Temple's inequality for a hindered plane rotor

(a) A plane rotor has H = −d²/dθ² + V with V = −(1/20) cos θ − cos 2θ, on 2π-periodic functions and in units of its rotational constant. E₀ is its lowest energy among states odd in θ. Enclose E₀ from the mean and variance of H in simple states, with a proved bound on the next level.
(b) As in (a), with V = −(1/2) cos θ − cos 2θ.
(c) As in (a), with V = −cos θ − cos 2θ.

Bounds are rounded outwards (lower ones down, upper ones up), and energy variances are rounded up. Gaps and percentages come from the rounded numbers as printed.

(a) Writing ψ = f(θ) sin θ turns H into −∇² + V on f, where ∇²f = f″ + 2f′ cot θ, with weight sin²θ, and V gains the constant 1. With c = cos θ ∈ [−1, 1] and the constant 1 included, V = −2c² − c/20 + 2.

Let E₁ be the next level in this sector. Without V, level n is n(n + 2). Since
  V + 1/20 = −2c² − c/20 + 41/20 = (1 − c)(2c + 41/20) ≥ 0
min–max gives E₁ ≥ 3 − 1/20 = 59/20.

If E₁ ≥ ρ, then (H − E₀)(H − ρ) ≥ 0, so a state of mean energy η < ρ and variance σ² gives Temple's bounds η − σ²/(ρ − η) ≤ E₀ ≤ η. Take ρ = 59/20.

For f = 1, (H − 2)f = −2c² − c/20. Averaging over the normalized measure, ⟨cⁿ⁺²⟩/⟨cⁿ⟩ = (n + 1)/(n + 4) and odd moments vanish, so ⟨c²⟩ = 1/4 and ⟨c⁴⟩ = 1/8. Then
  (f, (H − 2)f) = ⟨−2c² − c/20⟩ = −1/2
  ‖(H − 2)f‖² = ⟨4c⁴ + c³/5 + c²/400⟩ = 1/2 + 1/1600 = 801/1600
so η = 2 − 1/2 = 3/2 and σ² = 801/1600 − (1/2)² = 401/1600. Thus E₀ ≥ 3/2 − (401/1600)/(59/20 − 3/2) = 3079/2320 > 1.327.

So 1.327 ≤ E₀ ≤ 1.500, a gap of 6.9% of the height above the bottom of the well (2.52). Numerically (uncertified) E₀ ≈ 1.4665. On the same scale the lower bound misses it by 5.5%, and the upper by 1.3%. With the numerical E₁ ≈ 3.979 for ρ, this state would give about 1.3989 (uncertified).

(b) With c = cos θ ∈ [−1, 1] and the constant 1 included, V = −2c² − c/2 + 2.

Without V, level n is n(n + 2). Since
  V + 1/2 = −2c² − c/2 + 5/2 = (1 − c)(2c + 5/2) ≥ 0
min–max gives E₁ ≥ 3 − 1/2 = 5/2.

Take ρ = 5/2.

For f = 1, (H − 2)f = −2c² − c/2. Averaging over the normalized measure, ⟨cⁿ⁺²⟩/⟨cⁿ⟩ = (n + 1)/(n + 4) and odd moments vanish, so ⟨c²⟩ = 1/4 and ⟨c⁴⟩ = 1/8. Then
  (f, (H − 2)f) = ⟨−2c² − c/2⟩ = −1/2
  ‖(H − 2)f‖² = ⟨4c⁴ + 2c³ + c²/4⟩ = 1/2 + 1/16 = 9/16
so η = 2 − 1/2 = 3/2 and σ² = 9/16 − (1/2)² = 5/16. Thus E₀ ≥ 3/2 − (5/16)/(5/2 − 3/2) = 19/16 = 1.1875.

For f = 1 + c/5 + 3c²/10, (H − 1)f = −3c⁴/5 − 11c³/20 + 3c²/5 + 3c/10 + 2/5. With ⟨c⁶⟩ = 5/64 and ⟨c⁸⟩ = 7/128 as well,
  ‖f‖² = ⟨9c⁴/100 + 3c³/25 + 16c²/25 + 2c/5 + 1⟩ = 9/800 + 4/25 + 1 = 937/800
  (f, (H − 1)f) = ⟨−9c⁶/50 − 57c⁵/200 − 53c⁴/100 − 17c³/50 + 39c²/50 + 19c/50 + 2/5⟩ = −9/640 − 53/800 + 39/200 + 2/5 = 1647/3200
  ‖(H − 1)f‖² = ⟨9c⁸/25 + 33c⁷/50 − 167c⁶/400 − 51c⁵/50 − 9c⁴/20 − 2c³/25 + 57c²/100 + 6c/25 + 4/25⟩ = 63/3200 − 167/5120 − 9/160 + 57/400 + 4/25 = 5973/25600
so η = 1 + (1647/3200)/(937/800) = 5395/3748 and σ² = (5973/25600)/(937/800) − (1647/3748)² < 0.00611. Thus E₀ ≥ 5395/3748 − 0.00611/(5/2 − 5395/3748) > 1.4336.

So 1.4336 ≤ E₀ ≤ 1.4395, a gap of 0.20% of the height above the bottom of the well (2.94). Numerically (uncertified) E₀ ≈ 1.43872. On the same scale the lower bounds 1.1875 and 1.4336 miss it by 8.5% and 0.17%, and the upper bounds 1.5000 and 1.4395 by 2.1% and 0.027%. With the numerical E₁ ≈ 3.995 for ρ, the last state would give about 1.43704 (uncertified).

(c) With c = cos θ ∈ [−1, 1] and the constant 1 included, V = −2c² − c + 2.

Without V, level n is n(n + 2). Since
  V + 1 = −2c² − c + 3 = (1 − c)(2c + 3) ≥ 0
min–max gives E₁ ≥ 3 − 1 = 2.

Take ρ = 2.

For f = 1, (H − 2)f = −2c² − c. Averaging over the normalized measure, ⟨cⁿ⁺²⟩/⟨cⁿ⟩ = (n + 1)/(n + 4) and odd moments vanish, so ⟨c²⟩ = 1/4 and ⟨c⁴⟩ = 1/8. Then
  (f, (H − 2)f) = ⟨−2c² − c⟩ = −1/2
  ‖(H − 2)f‖² = ⟨4c⁴ + 4c³ + c²⟩ = 1/2 + 1/4 = 3/4
so η = 2 − 1/2 = 3/2 and σ² = 3/4 − (1/2)² = 1/2. Thus E₀ ≥ 3/2 − (1/2)/(2 − 3/2) = 1/2 = 0.5.

For f = 1 + c/3 + c²/3, (H − 1)f = −2c⁴/3 − c³ + 2c²/3 + c/3 + 1/3. With ⟨c⁶⟩ = 5/64 and ⟨c⁸⟩ = 7/128 as well,
  ‖f‖² = ⟨c⁴/9 + 2c³/9 + 7c²/9 + 2c/3 + 1⟩ = 1/72 + 7/36 + 1 = 29/24
  (f, (H − 1)f) = ⟨−2c⁶/9 − 5c⁵/9 − 7c⁴/9 − 2c³/3 + 8c²/9 + 4c/9 + 1/3⟩ = −5/288 − 7/72 + 2/9 + 1/3 = 127/288
  ‖(H − 1)f‖² = ⟨4c⁸/9 + 4c⁷/3 + c⁶/9 − 16c⁵/9 − 2c⁴/3 − 2c³/9 + 5c²/9 + 2c/9 + 1/9⟩ = 7/288 + 5/576 − 1/12 + 5/36 + 1/9 = 115/576
so η = 1 + (127/288)/(29/24) = 475/348 and σ² = (115/576)/(29/24) − (127/348)² < 0.0321. Thus E₀ ≥ 475/348 − 0.0321/(2 − 475/348) > 1.314.

So 1.314 ≤ E₀ ≤ 1.365, a gap of 1.5% of the height above the bottom of the well (3.36). Numerically (uncertified) E₀ ≈ 1.3571. On the same scale the lower bounds 0.500 and 1.314 miss it by 26% and 1.3%, and the upper bounds 1.500 and 1.365 by 4.3% and 0.24%. With the numerical E₁ ≈ 4.042 for ρ, the last state would give about 1.3530 (uncertified).